Glauber dynamics of the Ising model with mixed couplings on the tetragonal lattice

Every site of the tetragonal lattice (each site has 4 in-plane bonds and 2 interlayer bonds) has a spin + or −. A configuration's weight has a factor 4/3 per in-plane bond with equal spins and 2/3 per interlayer bond with equal spins. At rate 1 each site is redrawn given the rest. Bound the generator's least nonzero decay rate Δ, for all large periodic systems whose sides are multiples of 6 cells.

All bounds and ranges are rounded outwards (lower limits down, upper ones up). The percentage width comes from the printed bounds.

Dobrushin's bound. A one-site difference between two coupled copies heals at rate 1. It spreads to a neighbour no faster than its influence, the total variation by which it changes that neighbour's law. So Δ ≥ 1 − Σ influence. Throughout, outside neighbours are treated as independent, even if shared or adjacent, which only adds cases. A site's law, as one neighbour (the partner) changes, with one row for each value of its odds:
other neighbours | odds +:− without the partner | P(+) if the partner is +, − | influence (decimals rounded up)
in-plane bond (largest only):
in-plane +++, interlayer ++ | 256:243 | 1024/1753, 64/145 | 0.1428
in-plane +++, interlayer +− | 64:27 | 256/337, 16/25 | 1008/8425
in-plane ++−, interlayer ++ | 16:27 | 64/145, 4/13 | 252/1885
in-plane ++−, interlayer +− | 4:3 | 16/25, 1/2 | 7/50
in-plane +−−, interlayer +− | 3:4 | 1/2, 9/25 | 7/50
in-plane +−−, interlayer −− | 27:16 | 9/13, 81/145 | 252/1885
in-plane −−−, interlayer +− | 27:64 | 9/25, 81/337 | 1008/8425
in-plane −−−, interlayer −− | 243:256 | 81/145, 729/1753 | 0.1428
interlayer bond (largest only):
in-plane ++++, interlayer + | 512:243 | 1024/1753, 256/337 | 0.1756
in-plane +++−, interlayer + | 32:27 | 64/145, 16/25 | 144/725
in-plane +++−, interlayer − | 8:3 | 16/25, 4/5 | 4/25
in-plane ++−−, interlayer + | 2:3 | 4/13, 1/2 | 5/26
in-plane ++−−, interlayer − | 3:2 | 1/2, 9/13 | 5/26
in-plane +−−−, interlayer + | 3:8 | 1/5, 9/25 | 4/25
in-plane +−−−, interlayer − | 27:32 | 9/25, 81/145 | 144/725
in-plane −−−−, interlayer − | 243:512 | 81/337, 729/1753 | 0.1756
With the largest influences rounded up, 1 − (4·0.1428 + 2·144/725) gives Δ ≥ 0.0315.

Pairs. Minus the generator is a sum H of projectors hₓ = 1 − (conditional average over site x), which commute unless adjacent, so H² ≥ H + Σ{h,h′} over bonds. Also {h,h′} ≥ −c(h + h′), with c the two sites' maximal correlation given the rest. The largest distinct values:
bond | their odds without each other | joint weights | c²
in-plane | 256:243, 256:243 | [[65536,46656], [46656,59049]] | 0.02038
interlayer | 32:27, 32:27 | [[1024,1296], [1296,729]] | 933120²/(2320·2025·2320·2025) = 20736/525625
So the largest c on each bond equals the largest influence, and this gains nothing on Dobrushin.

The coefficient of h may depend on the other sites, which h leaves alone. An exact check shows {h,h′} + ah + a′h′ ≥ 0 with these a, listed by the site's odds without its partner, for partner +, −:
interlayer bond: 512:243 → 0.155, 0.227; 128:27 → 0.095, 0.255; 243:512 → 0.227, 0.155; 32:27 → 0.189, 0.212; 8:3 → 0.143, 0.215; 27:32 → 0.212, 0.189; 27:128 → 0.255, 0.095; 2:3 → 0.211, 0.181; 3:2 → 0.181, 0.211; 3:8 → 0.215, 0.143
in-plane bond: 256:243 → 0.149, 0.138; 64:27 → 0.146, 0.11; 243:256 → 0.138, 0.149; 16:3 → 0.099, 0.074; 16:27 → 0.13, 0.141; 27:16 → 0.141, 0.13; 27:64 → 0.11, 0.146; 4:3 → 0.147, 0.136; 3:1 → 0.134, 0.101; 3:4 → 0.136, 0.147; 3:16 → 0.074, 0.099; 1:3 → 0.101, 0.134
Over its bonds, a site's a add up, for example, to 2·0.189 + 0.138 + 3·0.13 = 0.906 amid in-plane +++−, interlayer ++; 0.212 + 0.143 + 0.11 + 3·0.147 = 0.906 amid in-plane +++−, interlayer +−; 2·0.211 + 2·0.141 + 2·0.101 = 0.906 amid in-plane ++−−, interlayer ++; 0.181 + 0.181 + 2·0.136 + 2·0.136 = 0.906 amid in-plane ++−−, interlayer +−; 2·0.211 + 2·0.141 + 2·0.101 = 0.906 amid in-plane ++−−, interlayer −−; 0.212 + 0.143 + 0.11 + 3·0.147 = 0.906 amid in-plane +−−−, interlayer +−; 2·0.189 + 0.138 + 3·0.13 = 0.906 amid in-plane +−−−, interlayer −−. The largest possible sum is 0.906, so Δ ≥ 0.094.

Clusters. A semidefinite program shares the products in H² among the bonds and the connected sets of k sites, so that each set's Σb{h,h′} + Σah is ≥ 0 for every boundary. Then Δ ≥ 1 − Σa, summed over the sets that contain a site.
k | shapes | boundary cases | Δ ≥ (each a constant) | Δ ≥ (each a depends on the neighbours) | unknowns in the latter | seconds
2 | 2 | 133 | 0.0317 | 0.0966 | 44 | 0.1
3 | 3 | 2070 | 0.0491 | 0.111 | 213 | 7
Without the positive products of non-neighbours, k = 3 gives 0.108.

Upper bound. Δ ≤ ⟨H²⟩/⟨H⟩ for any test function. Take Σεₓuₓ, with u = 1, −1 on +, − and ε changing sign across interlayer bonds only. With dₓ = hₓuₓ, the ratio is 1 + 2Σ_bonds Re(ε*ε′)⟨dd′⟩/Σ_sites |ε|²⟨d²⟩. Each average lies between its extremes over all boundary conditions of a surrounding patch:
patch | ⟨d²⟩ | ⟨dd′⟩ in-plane | ⟨dd′⟩ interlayer | Δ ≤
12 sites (0.06 s) | 0.658 to 0.898 | −0.119 to −0.067 | 0.099 to 0.167 | 0.482
14 sites (0.1 s) | 0.671 to 0.89 | −0.117 to −0.068 | 0.101 to 0.166 | 0.468
20 sites (3 s) | 0.711 to 0.867 | −0.114 to −0.074 | 0.108 to 0.161 | 0.410
Per cell, the last is 1 + (−4·0.074 − 2·0.108)/(0.867). So 0.111 ≤ Δ ≤ 0.410, a width of 73% of the upper bound.